A moment bootstrap for the t–J model on the stacked honeycomb lattice at n = 5/6

Spin-½ electrons move on an infinite three-dimensional lattice with sites A and B in each cell, and the operators c are projected so that no site is doubly occupied. Each cell's bonds, with the far end's cell offset in brackets, are of two types:
  α: A–B, B–A(1,0,0), B–A(0,1,0), with t = 1, J = 0.5
  β (between layers): A–A(0,0,1), B–B(0,0,1), with t = 0.25, J = 0.03
Each site has five bonds.

  H = Σ_bonds [−t T_ij + J(S_i·S_j − (1/4) n_i n_j)],

with T_ij = Σ_σ (c†_iσ c_jσ + h.c.), n_i = n_i↑ + n_i↓ and S_i the spin at i. There are n = 5/6 electrons per site, or 5/3 per cell, and e is the ground-state energy per site. Which families of operators raise the lower bound on e most?

Bounds on e are rounded outwards (lower ones down, upper ones up). Gaps and percentages come from the rounded bounds.

For any operators O_a, the matrix ⟨O_a† O_b⟩ is positive semidefinite. The expectation values (moments) of a ground state averaged over the symmetries of H obey this. So the least energy of all symmetric moments that do, and that have the given density, is a lower bound, which a sum of squares certifies. Sites are named by position, so B100 is site B of cell (1,0,0). The equation of motion
  [c↑(A111), H] = −[c↑(B011) + c↑(B101) + c↑(B111)] − 0.25 [c↑(A110) + c↑(A112)] − 0.125 [n(B011) + n(B101) + n(B111)] c↑(A111) + 0.25([S(B011) + S(B101) + S(B111)]·σ c(A111))↑ + 0.5 n(A111) [c↑(B011) + c↑(B101) + c↑(B111)] − (S(A111)·σ [c(B011) + c(B101) + c(B111)])↑ − 0.0075 [n(A110) + n(A112)] c↑(A111) + 0.015([S(A110) + S(A112)]·σ c(A111))↑ + 0.125 n(A111) [c↑(A110) + c↑(A112)] − 0.25(S(A111)·σ [c(A110) + c(A112)])↑
suggests which O to try, with σ the Pauli matrices.

Positive density matrices on single bonds, kept throughout, give e ≥ −1.1034. At that optimum the amplitudes g = ⟨c†_i↑ c_j↑⟩ around a site have Σg² = 5 × 0.0833² ≈ 0.035, within Pauli's limit ⟨n↑⟩(1 − ⟨n↑⟩) = 0.417 × 0.583 ≈ 0.243. Operators are taken from windows: those of radius 0 to 2, counted in bonds, around the sites A010 B010 A100 B100 A110 hold 5, 21 and 54 sites. Taking as O every c_i and c†_i in the largest window gains nothing at this precision. That optimum has Σg² = 5 × 0.0833² ≈ 0.035. The site is empty, spin up or spin down with probabilities 0.1667, 0.41665 and 0.41665, and Cauchy–Schwarz limits Σg² to 0.1667 × 0.41665 ≈ 0.069.

Upper bounds come from trial states. Uncorrelated sites, filled at random, have energy −13/96. A Fermi sea with one fixed spin direction on each site in a doubled cell (a net spin of 0.17 per site, densities that differ by up to 0.34 on equivalent sites) gives e ≤ −0.5231. Separate rods holding 8/15 of the bonds, in matrix-product states of bond dimension 120, give e ≤ −0.6593. A gap is the distance from a lower bound to −0.6593, relative to the energy −13/96 + 0.6593 ≈ 0.5239 gained over the uncorrelated sites.

Each round now tries every remaining family and keeps the best. One-site operators fill the window of radius 2, and the others that of radius 1, which has 29 bonds. Here a pair i, j is a bond; l is two bonds from i; ñ_i = n_i − 2/3. Adjoints and all spin components are included. The 5-site ρ is the density matrix of the sites A000 B000 A001 B001 A010. A ground state also has ⟨[H, O]⟩ = 0, which is tried for number-conserving O of low degree whose equation needs no new moments. Trials above a size limit were skipped. Each entry is the rise of the rounded lower bound, in percent of the distance 0.4441 from −1.1034 to the upper bound, and 0 stands for anything under 0.05.
family | new moments at first | round 1 | round 2 | round 3 | round 4 | round 5
{n_i, S_i, c†_i c_j} | 298 | 21.6 | 0 | 0.1 | 0.2 | kept
c_i c_j | 64 | 0 | 0.9 | 0.1 | 0 | 0
ñ_i c_j | 188 | 1.6 | 1.8 | 1.4 | kept | kept
S_i c_j | 278 | 60.8 | kept | kept | kept | kept
S_i S_j | 90 | 27.0 | 0 | 0 | 0 | 0.4
ñ_i ñ_j | 34 | 0 | 0 | 0 | 0 | 0
c†_i c_l | 387 | 0 | 0 | 0 | 0 | not tried
c_i c_l | 218 | 0 | 0 | 0 | 0 | 0
S_i c_l | 844 | 0 | not tried | not tried | not tried | not tried
S_i S_l | 292 | 0 | 0 | 0 | 0 | not tried
5-site ρ | 467 | 46.4 | 2.4 | kept | kept | kept
⟨[H, O]⟩ = 0 | 0 | no equations | no equations | no equations | 0 | 0
Once S_i c_j is in, the gain from c_i c_j grows from 0% to 0.9%. Most of what 5-site ρ offered in round 1 is also supplied by S_i c_j. Most of what S_i S_j offered in round 1 is also supplied by S_i c_j.

In the ladder each row adds to those above it. The last columns are some uncertified means at one optimum. Sums and limits use their unrounded values.
added | moments | largest matrix | seconds for this solve alone | lower bound | gap | T_ij on α | S_i·S_j on α | n_i n_j on α | T_ij on β | S_i·S_j on β | Σg² | its Cauchy–Schwarz limit
bonds only | 7 | 2 | <0.1 | −1.1034 | 85% | 0.333 | −0.500 | 0.667 | 0.333 | −0.500 | 0.035 | 0.069
c_i | 48 | 54 | <0.1 | −1.1034 | 85% | 0.333 | −0.500 | 0.667 | 0.333 | −0.500 | 0.035 | 0.069
S_i c_j | 326 | 112 | 1 | −0.8332 | 33% | 0.304 | −0.288 | 0.667 | 0.110 | −0.130 | 0.019 | 0.069
5-site ρ | 758 | 112 | 2 | −0.8226 | 31% | 0.302 | −0.280 | 0.670 | 0.108 | −0.060 | 0.019 | 0.069
ñ_i c_j | 1043 | 170 | 5 | −0.8166 | 30% | 0.304 | −0.268 | 0.670 | 0.107 | −0.053 | 0.019 | 0.069
{n_i, S_i, c†_i c_j} | 1301 | 170 | 6 | −0.8158 | 30% | 0.304 | −0.266 | 0.673 | 0.110 | −0.053 | 0.019 | 0.069
S_i S_j | 1484 | 170 | 8 | −0.8141 | 30% | 0.300 | −0.268 | 0.672 | 0.119 | −0.048 | 0.019 | 0.069
A spin with five neighbours has Σ_j S_i·S_j ≥ −1.75. In the row 'c_i', a site holds a spin with probability 0.833, which allows −1.458, yet the sum is −2.500. The later rows respect this to 0.01.

From the bound −0.8141 after round 5, leaving out c_i costs 0.0288; S_i c_j costs 0.0284; 5-site ρ costs 0.0063; ñ_i c_j costs 0.0055; {n_i, S_i, c†_i c_j} costs 0.0025; S_i S_j costs 0.0017.

The gap 0.1548 of the best bound splits among the terms of H by the difference of their uncertified means:
term | coefficient per site | mean in the bound | in the best trial state | part of the gap
T_ij on α bonds | −1.5 | 0.3002 | 0.2510 | 0.074
S_i·S_j on α bonds | 0.75 | −0.2684 | −0.2008 | 0.051
T_ij on β bonds | −0.25 | 0.1194 | 0.0000 | 0.030
Three smaller terms, not listed, make up 0.0004.

Result: −0.8141 ≤ e ≤ −0.6593, a gap of 30%. The best mean-field energy found, −0.5231, is too high by 0.1362 to 0.2910.